A particle in a floor plan of 15 rectangles

· · A B · ·
· · C D · ·
· E F G H I
J K L M · ·
· · N O · ·

The columns are 4, 1, 1, 3, 4 and 1 wide, and the rows, from the top, 4, 1, 4, 2 and 1 high. Bound the lowest eigenvalue λ of the continuum −∇² in the lettered region, with ψ = 0 on its walls. Which shared edges matter most to the lower bound?

Bounds are rounded outwards (lower ones down, upper ones up). Gaps and losses come from the printed bounds.

Enlarging the region lowers λ, so the enclosing 14×12 box gives λ ≥ π²(1/196 + 1/144) ≥ 0.1188. Rounding it into a disc of the same area 82 also lowers it (Faber–Krahn), so λ ≥ 2.4048²π/82 ≥ 0.2215. Along a wall-to-wall chord of length ℓ, the kinetic energy is at least π²/ℓ² per unit probability. Summed over the axis-parallel chords through a point, 1/ℓ² is 1/144 + 1/100 = 61/3600 in F and G; 1/144 + 1/81 = 25/1296 in L and M; 1/100 + 1/36 = 17/450 in E; 1/81 + 1/36 = 13/324 in K; 1/144 + 1/16 = 5/72 in A, B, C, D, N and O; 1/100 + 1/16 = 29/400 in H and I; and no less in J. So λ ≥ 61π²/3600 ≥ 0.1672.

The inscribed 5×6 rectangle EFGKLM gives λ ≤ 61π²/900 ≤ 0.6690. A better trial state mixes the normalized ground states of three rectangles, each extended by zero: u₁ on EFGKLM (5×6, level 0.6690), u₂ on ABCDFGLMNO (4×12, level 0.6854) and u₃ on EFGHI (10×4, level 0.7156). Where they overlap, (∫uᵢuⱼ, ∫∇uᵢ·∇uⱼ) is (0.683, 0.317) for u₁u₂; (0.486, 0.182) for u₁u₃; (0.434, 0.0726) for u₂u₃. These are rounded to the safe side, and ψ = 7u₁ + 10u₂ + 10u₃ has ∫ψ² ≥ 499.46 and ∫|∇ψ|² ≤ 257.261, so λ ≤ 0.5151.

Hersch's method gives each shared edge its own number p, and adds p∫ψ² over that edge to the energy on one side and −p∫ψ² on the other, which changes nothing in total. Each rectangle then separates into intervals with these Robin coefficients at their ends (∞ at walls), and λ is at least the lowest rectangle's level. The table gives each interval's two coefficients and its ground state, with rounded constants and coordinates measured within the rectangle, and adds up the exact levels, each rounded down.

rectangle | x ends: ground state | y ends: ground state | level ≥
A | (∞, −0.78): sin(0.795x) | (−0.51, ∞): sinh(0.490(4−y)) | 0.631 − 0.241 = 0.390
B | (0.78, ∞): sin(0.784(3−x)) | (−0.5, ∞): sinh(0.479(4−y)) | 0.615 − 0.230 = 0.385
C | (∞, −0.72): sin(0.891x) | (−0.6, 0.51): cosh(0.639(1−y) + 1.1) | 0.794 − 0.408 = 0.386
D | (0.72, ∞): sin(0.773(3−x)) | (−0.47, 0.5): sinh(0.451(1−y) + 1.5) | 0.598 − 0.203 = 0.395
E | (∞, −0.92): sin(0.486x) | (0.03, ∞): sin(0.411(4−y)) | 0.236 + 0.168 = 0.404
F | (0.92, −0.32): sin(0.504x + 0.50) | (0.17, 0.6): sin(0.365(4−y) + 0.55) | 0.253 + 0.133 = 0.386
G | (0.32, 0.49): cos(0.469x − 0.60) | (0.38, 0.47): cos(0.404y − 0.75) | 0.219 + 0.163 = 0.382
H | (−0.49, 1.07): sinh(0.482(4−x) + 0.49) | (∞, ∞): sin(πy/4) | −0.233 + 0.616 = 0.383
I | (−1.07, ∞): sinh(0.461(1−x)) | (∞, ∞): sin(πy/4) | −0.213 + 0.616 = 0.403
J | (∞, −1.44): sinh(1.44x) | (∞, ∞): sin(πy/2) | −2.074 + 2.467 = 0.393
K | (1.44, −0.69): sinh(0.442x + 0.32) | (∞, −0.03): sin(0.766y) | −0.196 + 0.586 = 0.390
L | (0.69, −0.29): sin(0.420x + 0.55) | (1.48, −0.17): sin(0.458y + 0.30) | 0.176 + 0.209 = 0.385
M | (0.29, ∞): sin(0.661(3−x)) | (1, −0.38): sinh(0.223y + 0.23) | 0.437 − 0.050 = 0.387
N | (∞, −0.23): sin(1.41x) | (∞, −1.48): sinh(1.26y) | 1.985 − 1.586 = 0.399
O | (0.23, ∞): sin(0.639(3−x)) | (∞, −1): y | 0.408

Hence λ ≥ 0.382, set by G. Subdividing tightens this. Each row below uses the optimal p on its grid for the lower bound, and Rayleigh–Ritz with piecewise biquadratic functions for the upper one. Graded parts grow as 1:3:5:… from both ends.

parts per side | numbers p | functions | lower | upper | gap/upper | time
1 | 19 | 39 | 0.385 | 0.430 | 10% | 7 ms
2 equal | 98 | 197 | 0.394 | 0.425 | 7.3% | 20 ms
4 equal | 436 | 873 | 0.406 | 0.422 | 3.8% | 50 ms
8 equal | 1832 | 3665 | 0.4132 | 0.4200 | 1.6% | 0.2 s
8 graded | 1832 | 3665 | 0.4162 | 0.4194 | 0.76% | 0.2 s
16 graded | 7504 | 15009 | 0.41829 | 0.41921 | 0.22% | 1.2 s

The certificate's 0.382 closes 81% of the gap between Faber–Krahn's 0.2215 and the upper bound 0.41921.

The undivided rectangles give 0.3852 with optimal p. Here one edge at a time is held at p = 0, a plain Neumann cut, and the others are re-optimized.

edge | size of its best p | λ ≥ | loss
E–F | 0.93 | 0.2808 | 0.1044
G–H | 0.49 | 0.2880 | 0.0972
F–G | 0.32 | 0.3207 | 0.0645
D–G | 0.48 | 0.3230 | 0.0622
G–M | 0.38 | 0.3325 | 0.0527
M–O | 1.01 | 0.3613 | 0.0239
B–D | 0.50 | 0.3631 | 0.0221
K–L | 0.70 | 0.3665 | 0.0187
C–D | 0.72 | 0.3706 | 0.0146
A–B | 0.78 | 0.3706 | 0.0146
L–M | 0.29 | 0.3751 | 0.0101
L–N | 1.48 | 0.3756 | 0.0096
J–K | 1.44 | 0.3762 | 0.0090
C–F | 0.60 | 0.3782 | 0.0070

No other edge costs more than the last row. The largest p, 1.48 at L–N, isn't the most needed: its two rectangles hold 2.6% of the best trial state, and those of E–F hold 13%.